The order of the levels of a Song–Lin-type potential for charmonium

In the continuum in three dimensions, H = −0.625∇² + V(r), in GeV and GeV⁻¹, for two quarks of mass 1.6, with V(r) = −0.6/√r + 0.5√r. A level's label starts with its number of radial nodes plus one. In what order do the lowest levels come, and how short a proof does each step have?

Bounds are rounded outwards (lower ones down, upper ones up), and each staircase's heights away from the curve that it bounds, sometimes with an extra margin. Gaps between levels come from the printed numbers.

At a fixed energy ε, w = √r times the radial function obeys w″ = Qw in the variable ln r, with Q = (ℓ + ½)² + 1.6r²(V − ε). By Sturm's theorem its zeros count the sector's levels below ε, and raising Q can only remove zeros. So a staircase above Q can prove that one level is below ε, and a staircase below Q that the next is above. The table lists consecutive levels from a validated integration, with the running number of states, not counting spin. It then gives the uncertified kinetic energy, the gap to the next level, between the middles of their intervals and relative to the lower one's kinetic energy, a separating ε, and the fewest steps found for the two staircases, with at most 60 each and round radii.

level | E between | states | ⟨T⟩ | gap | ε | steps
1s | 0.5156 and 0.5157 | 1 | 0.290 | 122% | 0.76 | 5 + 3
1p | 0.8680 and 0.8681 | 4 | 0.312 | 46% | 0.94 | 9 + 14
2s | 1.0104 and 1.0105 | 5 | 0.335 | 28% | 1.06 | 24 + 6
1d | 1.1056 and 1.1057 | 10 | 0.337 | 33% | 1.14 | 14 + 9
2p | 1.2153 and 1.2154 | 13 | 0.356 | 22% | 1.27 | 17 + 12
1f | 1.2921 and 1.2922 | 20 | 0.361 | 8.7% | – | none found
3s | 1.3235 and 1.3236 | 21 | 0.375 | 16% | 1.37 | 31 + 53
2d | 1.3834 and 1.3835 | 26 | 0.378 | 17% | 1.42 | 21 + 7
1g | 1.4488 and 1.4489 | 35 | 0.384 | – | – | –

Two of these pairs of staircases are written out below. On a step of height ±k², let a be k times its length in ln r. Then y = w′/w becomes k(y + k tanh a)/(k + y tanh a) for +k², and k(y − k tan a)/(k + y tan a) for −k². A finite first step starts w at y = k, and the last step adds a zero if it's entered with y < −k. A wall is an infinitely high step, which starts w at zero or ends the count. Each row gives the radius where a step ends, its height (proved in interval arithmetic), a, the new y and the zeros so far. The proof itself uses unrounded a and y.

For 1p < 0.94, Q = 2.25 − 0.96r^(3/2) − 1.504r² + 0.8r^(5/2), and a staircase above Q must give at least one zero:
r | height | a | y | zeros
1.1 | 2.26 | – | 1.503 | 0
1.65 | 0.34 | 0.2364 | 1.025 | 0
2.15 | −1.08 | 0.2751 | 0.5725 | 0
2.7 | −2.3 | 0.3455 | 0.02350 | 0
4.3 | −3.39 | 0.8568 | −2.071 | 0
5.1 | −0.93 | 0.1645 | −3.468 | 0
6.1 | 5.35 | 0.4141 | −6.210 | 0
8 | 29.09 | 1.462 | 40.00 | 1
∞ | wall | – | – | 1

For 2s > 0.94, Q = 0.25 − 0.96r^(3/2) − 1.504r² + 0.8r^(5/2), and a staircase below Q must give at most one zero:
r | height | a | y | zeros
0.155 | 0.16 | – | 0.4000 | 0
0.31 | −0.02 | 0.09803 | 0.3021 | 0
0.45 | −0.24 | 0.1826 | 0.1900 | 0
0.6 | −0.52 | 0.2075 | 0.03621 | 0
0.77 | −0.88 | 0.2340 | −0.1857 | 0
0.96 | −1.32 | 0.2534 | −0.5043 | 0
1.15 | −1.79 | 0.2416 | −0.9194 | 0
1.4 | −2.44 | 0.3073 | −1.740 | 0
1.8 | −3.47 | 0.4681 | −5.083 | 0
4.8 | −6.13 | 2.428 | −1.059 | 1
5.6 | −4.12 | 0.3129 | −2.065 | 1
6.5 | −0.27 | 0.07744 | −3.044 | 1
7.8 | 6.97 | 0.4813 | −3.846 | 1
∞ | 23.76 | – | k ≈ 4.874 | 1

For 1d < 1.14, Q = 6.25 − 0.96r^(3/2) − 1.824r² + 0.8r^(5/2), and a staircase above Q must give at least one zero:
r | height | a | y | zeros
1.45 | 6.26 | – | 2.502 | 0
2 | 2.77 | 0.5352 | 1.911 | 0
2.4 | 0.77 | 0.1600 | 1.524 | 0
2.75 | −0.68 | 0.1123 | 1.184 | 0
3.1 | −1.88 | 0.1643 | 0.8370 | 0
3.5 | −2.98 | 0.2095 | 0.4260 | 0
4 | −4.04 | 0.2684 | −0.1198 | 0
5.3 | −4.96 | 0.6267 | −1.803 | 0
5.9 | −3.35 | 0.1963 | −2.694 | 0
6.5 | −0.54 | 0.07117 | −3.719 | 0
7.3 | 5.3 | 0.2672 | −5.391 | 0
8.4 | 17.78 | 0.5918 | −9.823 | 0
11 | 71.58 | 2.281 | 11.21 | 1
∞ | wall | – | – | 1

For 2p > 1.14, Q = 2.25 − 0.96r^(3/2) − 1.824r² + 0.8r^(5/2), and a staircase below Q must give at most one zero:
r | height | a | y | zeros
0.84 | 0.74 | – | 0.8602 | 0
1.25 | −0.55 | 0.2948 | 0.4696 | 0
1.65 | −1.96 | 0.3887 | −0.09116 | 0
2.05 | −3.42 | 0.4014 | −0.8949 | 0
2.65 | −5.56 | 0.6053 | −3.426 | 0
6.3 | −9.52 | 2.672 | −1.190 | 1
7.3 | −5.63 | 0.3496 | −2.515 | 1
8.6 | 1.29 | 0.1861 | −3.891 | 1
∞ | 16.65 | – | k ≈ 4.080 | 1